A correlation in the repulsive lattice gas on the square-centred square–octagon lattice

The infinite square-centred square–octagon lattice has sites A to E in each cell (x,y). The bonds are A–B, A–C, A–D, A–E(0,−1), B–C, B–D(−1,0), B–E, C–D, C–E, D–E and their translates, where a bare letter means cell 0. Each site holds n = 0 or 1 particles. The Boltzmann weight has a factor (1/4)^(nᵢnⱼ) for each bond. Bound ⟨nᵢnⱼ⟩ on sites B and C, averaged over the lattice's symmetries, in any periodic Gibbs state.

Bounds are rounded outwards (lower ones down, upper ones up), and the gaps between them come from the printed numbers.

Averaging over lattice symmetries keeps a state Gibbs. In a Gibbs state any finite set of free sites has Boltzmann probabilities given its boundary (the Dobrushin–Lanford–Ruelle equations), but the boundary's distribution is unknown. So any quantity's average lies between its least and greatest conditional mean, and terms that average to zero by symmetry may be added to it first. The tables give these conditional means, with one boundary state for each distinct row of means, and in each ⟨X⟩ is the wanted average.

Let site 0 = C be free, with the boundary 1 = A, 2 = B, 3 = D, 4 = E. Take X = (n₀n₁ + n₀n₂ + n₀n₃ + n₀n₄)/4.
boundary | odds 0:1 | X
0000 | 1:1 | 0
0001 | 4:1 | 1/20
0011 | 16:1 | 1/34
0111 | 64:1 | 3/260
1111 | 256:1 | 1/257
X is least at 0000, so ⟨X⟩ ≥ 0. X is greatest at 0001, so ⟨X⟩ ≤ 1/20.

Let sites 0 = A and 1 = C be free, with the boundary 2 = B, 3 = D, 4 = E(0,−1), 5 = E. Take X = n₀n₁, Y = (n₁n₂ + n₁n₃ + n₁n₅)/3, V = n₀ and W = (n₂ + n₃ + n₄ + n₅)/4. By symmetry ⟨X⟩ = ⟨Y⟩ and ⟨V⟩ = ⟨W⟩.
boundary | odds 00:01:10:11 | X | Y | V | W | X − (2/7)(X − Y) − (1/25)(V − W) | X − (12/23)(X − Y) − (1/480)(V − W)
0000 | 4:4:4:1 | 1/13 | 0 | 5/13 | 0 | 0.040 | 0.036
0001 | 16:4:16:1 | 1/37 | 5/111 | 17/37 | 1/4 | 0.023797 | 0.036
0010 | 16:16:4:1 | 1/37 | 0 | 5/37 | 1/4 | 0.024 | 0.013
0011 | 64:16:16:1 | 1/97 | 17/291 | 17/97 | 1/2 | 0.037 | 0.0361
0100 | 64:16:16:1 | 1/97 | 17/291 | 17/97 | 1/4 | 0.027 | 0.036
0101 | 256:16:64:1 | 1/337 | 34/1011 | 65/337 | 1/2 | 0.024 | 0.020
0110 | 256:64:16:1 | 1/337 | 65/1011 | 17/337 | 1/2 | 0.038 | 0.036
0111 | 1024:64:64:1 | 1/1153 | 0.0376 | 65/1153 | 3/4 | 0.039 | 0.021
1100 | 1024:64:64:1 | 1/1153 | 0.038 | 65/1153 | 1/2 | 0.029 | 0.021
1101 | 4096:64:256:1 | 1/4417 | 65/4417 | 0.058 | 3/4 | 0.032 | 0.009
1110 | 4096:256:64:1 | 1/4417 | 0.039 | 65/4417 | 3/4 | 0.041 | 0.022
1111 | 16384:256:256:1 | 1/16897 | 0.015 | 0.015 | 1 | 0.044 | 0.010
X − (2/7)(X − Y) − (1/25)(V − W) is least at 0001, so ⟨X⟩ ≥ 0.0237. X − (12/23)(X − Y) − (1/480)(V − W) is greatest at 0011, so ⟨X⟩ ≤ 0.0361.

Let sites 0 = A, 1 = C and 2 = E be free, with the boundary 3 = B, 4 = D, 5 = E(0,−1), 6 = A(0,1). Take X = (n₀n₁ + n₁n₂)/2, Y = (n₁n₃ + n₁n₄)/2, V = (n₀ + n₂)/2 and W = (n₃ + n₄ + n₅ + n₆)/4. By symmetry ⟨X⟩ = ⟨Y⟩ and ⟨V⟩ = ⟨W⟩.
boundary | X | Y | V | W | X − (21/82)(X − Y) − (2/63)(V − W) | X − (27/68)(X − Y) + (1/222)(V − W)
0000 | 5/89 | 0 | 37/89 | 0 | 0.029 | 649/18156
0001 | 11/245 | 0 | 67/245 | 1/4 | 0.033 | 0.027
0011 | 17/689 | 0 | 97/689 | 1/2 | 0.030 | 0.013
0100 | 17/1889 | 0.0765 | 0.1784 | 1/4 | 0.029 | 0.035
0101 | 41/6545 | 13/154 | 0.114 | 1/2 | 0.039 | 0.0356
0111 | 0.00286 | 0.09298 | 0.05075 | 3/4 | 0.048 | 0.035
1100 | 0.0008 | 0.0540 | 0.0565 | 1/2 | 0.0285 | 0.020
1101 | 0.0005 | 0.0558 | 0.0356 | 3/4 | 0.037 | 0.019
1111 | 0.0002 | 0.058 | 0.015 | 1 | 0.046 | 0.019
X − (21/82)(X − Y) − (2/63)(V − W) is least at 1100, so ⟨X⟩ ≥ 0.0285. X − (27/68)(X − Y) + (1/222)(V − W) is greatest at 0000, so ⟨X⟩ ≤ 649/18156.

Let sites 0 = A, 1 = B and 2 = C be free, with the boundary 3 = D, 4 = E(0,−1), 5 = D(−1,0), 6 = E. Take X = (n₀n₂ + n₁n₂)/2, Y = (n₂n₃ + n₂n₆)/2, V = (n₀ + n₁)/2 and W = (n₃ + n₄ + n₅ + n₆)/4. By symmetry ⟨X⟩ = ⟨Y⟩ and ⟨V⟩ = ⟨W⟩.
boundary | X | Y | V | W | X − (9/32)(X − Y) − (1/25)(V − W) | X − (11/28)(X − Y) + (1/278)(V − W)
0000 | 17/305 | 0 | 97/305 | 0 | 0.0273 | 0.0350
0001 | 41/2705 | 0.0623 | 149/541 | 1/4 | 0.0274 | 0.034
0010 | 41/929 | 0 | 217/929 | 1/4 | 0.032 | 0.027
0011 | 0.014 | 0.066 | 0.242 | 1/2 | 0.039 | 0.034
0101 | 65/7361 | 0.0783 | 0.1566 | 1/2 | 0.042 | 0.0349
0110 | 13/541 | 0 | 0.125 | 1/2 | 0.032 | 0.013
0111 | 0.0062 | 0.0850 | 0.1072 | 3/4 | 0.054 | 0.0348
1001 | 13/5197 | 0.0444 | 0.1700 | 1/2 | 0.0275 | 0.018
1011 | 7/3943 | 0.049 | 0.118 | 3/4 | 0.040 | 0.018
1111 | 0.001 | 0.054 | 0.054 | 1 | 0.054 | 0.018
X − (9/32)(X − Y) − (1/25)(V − W) is least at 0000, so ⟨X⟩ ≥ 0.0273. X − (11/28)(X − Y) + (1/278)(V − W) is greatest at 0000, so ⟨X⟩ ≤ 0.0350.

Using every such identity gives a linear program for the boundary states' probabilities. Each row below adds one set of free sites, which replaces any that it contains. Gaps are relative to |⟨nᵢnⱼ⟩|, which is 0.0318 at the last row's midpoint.
region added | unknowns | ⟨nᵢnⱼ⟩ ≥ | ⟨nᵢnⱼ⟩ ≤ | gap | time
each single site | 18 | 0.014 | 0.038 | 75% | 0.01 s
A, C | 12 | 0.0279 | 0.0344 | 20% | <0.01 s
A, B | 32 | 0.0294 | 0.0344 | 16% | 0.02 s
E(0,−1), A | 56 | 0.0294 | 0.0344 | 16% | 0.02 s
A, C, E | 53 | 0.0298 | 0.0322 | 7.5% | 0.02 s
A, B, C | 43 | 0.0298 | 0.0322 | 7.5% | 0.02 s
A, B, C, D | 36 | 0.0298 | 0.0322 | 7.5% | 0.02 s
A, B, C, D, E | 30 | 0.0298 | 0.0322 | 7.5% | 0.01 s
A, C, E, A(0,1), C(0,1), E(0,1) | 30 | 0.03116 | 0.03196 | 2.5% | 0.02 s
A, B, C, D, E, A(0,1), C(0,1) | 64 | 0.03167 | 0.03190 | 0.72% | 0.1 s

In row 10, the range is [0.0241, 0.0567] from one region and its own symmetries alone, [0.0314, 0.0320] with identities between single sites and [0.0316, 0.0319] with those between pairs. The largest shifts, in total variation, that each neighbour alone can cause in a site's distribution sum to as much as 4×3/10 = 1.20, so Dobrushin's criterion does not apply. With the weight (1/4)^(nᵢnⱼ) changed to w^(nᵢnⱼ), row 10 gives [0.0121, 0.0124] at w = 1/10, [0.0205, 0.0208] at w = 1/6, [0.0546, 0.0549] at w = 2/5 and [0.0954, 0.0956] at w = 3/5.